The order of the low levels of NeBe¹²⁺ at R = 1 bohr

Two electrons move in the continuum around fixed nuclei: Ne and Be are a distance R apart, where R = 1. In atomic units Ĥ = h₁ + h₂ + 1/r₁₂, with h = −∇²/2 − 10/r_Ne − 4/r_Be. Energies omit the nuclear repulsion, 40/1 = 40. The point group is C∞v, of whose rotations about the z axis only multiples of 45° are used to sort the states. Levels are numbered 1¹Σ⁺, 2¹Σ⁺, … in each sector. How much of their order can be proved?

Bounds are rounded outwards (lower ones down, upper ones up). Gaps come from the printed numbers.

The states of h below −6.4 are counted by the eigenvalues above 1 of its Birman–Schwinger kernel. Expanding that in 1300 Sturmians, with a bound on the rest, shows that eigenvalue number 19 is at most 0.964, so there are only 18: 8×σ + 4×π + δ. Gaussian orbitals |i⟩ approximate those, and 3×π + 6×σ + δ more allow for correlation. Bounds on their residuals prove h ≥ Σ eᵢ|i⟩⟨i| − 6.4(1 − P), where P projects on all 32. These are the main ones used below, with their radius about the centre of charge, their mean inverse distance from each kind of centre (which shows where they sit) and their e:

orbital | √⟨r²⟩ | ⟨1/r_Ne⟩ | ⟨1/r_Be⟩ | e
1σ | 0.333 | 10.00 | 1.00 | −54.026
2σ | 0.614 | 1.71 | 2.86 | −19.407
1π | 0.589 | 2.52 | 0.99 | −16.356
3σ | 0.762 | 2.57 | 0.77 | −15.555
4σ | 0.69 | 1.97 | 2.86 | −15.309
2π | 0.92 | 1.23 | 1.39 | −10.224
5σ | 1.1 | 1.10 | 1.09 | −9.160
1δ | 1.0 | 1.21 | 0.87 | −8.776
3π | 1.3 | 1.19 | 0.69 | −8.153
6σ | 1.5 | 1.20 | 0.55 | −7.688

Without repulsion a configuration has its bare energy, the sum of its e. A state with an electron outside P is only known to lie above −54.026 − 6.4 = −60.426, a ceiling on every bound from these orbitals. Bazley's projection restores part of the repulsion: by Cauchy–Schwarz, 1/r₁₂ is at least the operator that is (Q r₁₂ Q)⁻¹ on a set Q of configurations and 0 elsewhere, so that replacement lowers every level. Here Q holds all 1024 products, and the true Ĥ in the same space gives upper bounds (7.4 s). Each gap is relative to the level's distance below the one-electron ion at −54.003.

level | leading configuration (uncertified) | its bare energy | lower | upper | gap
1¹Σ⁺ | (1σ)² over 99% | −54.026 − 54.026 = −108.052 | −102.483 | −101.903 | 1.2%
1³Σ⁺ | 1σ 2σ 98% | −54.026 − 19.407 = −73.433 | −71.988 | −71.952 | 0.20%
2¹Σ⁺ | 1σ 2σ 97% | −54.026 − 19.407 = −73.433 | −71.913 | −71.855 | 0.32%
1³Π | 1σ 1π 99% | −54.026 − 16.356 = −70.382 | −68.219 | −68.160 | 0.42%
1¹Π | 1σ 1π 98% | −54.026 − 16.356 = −70.382 | −68.003 | −67.892 | 0.80%
2³Σ⁺ | 1σ 4σ 59% | −54.026 − 15.309 = −69.335 | −67.775 | −67.724 | 0.37%
3¹Σ⁺ | 1σ 4σ 73% | −54.026 − 15.309 = −69.335 | −67.513 | −67.383 | 0.97%
3³Σ⁺ | 1σ 3σ 60% | −54.026 − 15.555 = −69.581 | −67.465 | −67.400 | 0.49%
4¹Σ⁺ | 1σ 3σ 74% | −54.026 − 15.555 = −69.581 | −67.234 | −67.114 | 0.92%
2³Π | 1σ 2π 99% | −54.026 − 10.224 = −64.250 | −63.108 | −63.037 | 0.79%
2¹Π | 1σ 2π 98% | −54.026 − 10.224 = −64.250 | −63.074 | −62.991 | 0.92%
4³Σ⁺ | 1σ 5σ 98% | −54.026 − 9.160 = −63.186 | −62.207 | −62.158 | 0.60%
5¹Σ⁺ | 1σ 5σ 97% | −54.026 − 9.160 = −63.186 | −62.183 | −62.122 | 0.75%
1³Δ | 1σ 1δ over 99% | −54.026 − 8.776 = −62.802 | −61.682 | −61.585 | 1.3%
1¹Δ | 1σ 1δ over 99% | −54.026 − 8.776 = −62.802 | −61.679 | −61.580 | 1.3%
3³Π | 1σ 3π 99% | −54.026 − 8.153 = −62.179 | −61.100 | −61.031 | 0.98%
3¹Π | 1σ 3π 98% | −54.026 − 8.153 = −62.179 | −61.057 | −60.964 | 1.3%
5³Σ⁺ | 1σ 6σ 96% | −54.026 − 7.688 = −61.714 | −60.698 | −60.634 | 0.97%

The same calculation puts every other level at −60.625 or above, so exactly 5·1 + 4·2 + 5·3 + 4·6 = 52 states lie lower, counting each level's spin and spatial degeneracy. The proved order is 1¹Σ⁺ < 1³Σ⁺ < 2¹Σ⁺ < 1³Π < 1¹Π < 2³Σ⁺ < {3¹Σ⁺, 3³Σ⁺} < 4¹Σ⁺ < {2³Π, 2¹Π} < {4³Σ⁺, 5¹Σ⁺} < {1³Δ, 1¹Δ} < {3³Π, 3¹Π} < 5³Σ⁺, with overlapping enclosures in braces. Repulsion puts 3¹Σ⁺ below 4¹Σ⁺, although 1σ 4σ starts 0.246 above 1σ 3σ.

Separate Temple–Lehmann bounds with correlated Gaussians narrow 1¹Σ⁺ to [−101.915798, −101.915650], 1³Σ⁺ to [−71.95673, −71.95536], 2¹Σ⁺ to [−71.8646, −71.8588], 1³Π to [−68.16752, −68.16313], 3¹Σ⁺ to [−67.406, −67.394] and 4¹Σ⁺ to [−67.133, −67.121].

Where one configuration makes up at least half of both a triplet and a singlet of the same symmetry, the best of these enclosures test Hund's rule. The means are those of the pure configuration in each spin:

configuration | levels | ⟨r₁₂⟩ | ⟨1/r₁₂⟩ | singlet − triplet | lower level
1σ 2σ | 1³Σ⁺, 2¹Σ⁺ | 0.783, 0.774 | 1.54, 1.71 | [0.09076, 0.09793] | triplet
1σ 1π | 1³Π, 1¹Π | 0.534, 0.507 | 2.27, 2.62 | [0.16013, 0.27552] | triplet
1σ 4σ | 2³Σ⁺, 3¹Σ⁺ | 0.798, 0.784 | 1.68, 1.96 | [0.318, 0.381] | triplet
1σ 3σ | 3³Σ⁺, 4¹Σ⁺ | 0.576, 0.559 | 2.08, 2.50 | [0.267, 0.344] | triplet
1σ 2π | 2³Π, 2¹Π | 1.00, 1.00 | 1.20, 1.25 | [−0.037, 0.117] | undecided
1σ 5σ | 4³Σ⁺, 5¹Σ⁺ | 1.17, 1.17 | 1.04, 1.08 | [−0.025, 0.085] | undecided
1σ 1δ | 1³Δ, 1¹Δ | 0.966, 0.966 | 1.20, 1.21 | [−0.094, 0.102] | undecided
1σ 3π | 3³Π, 3¹Π | 1.11, 1.11 | 1.14, 1.21 | [−0.026, 0.136] | undecided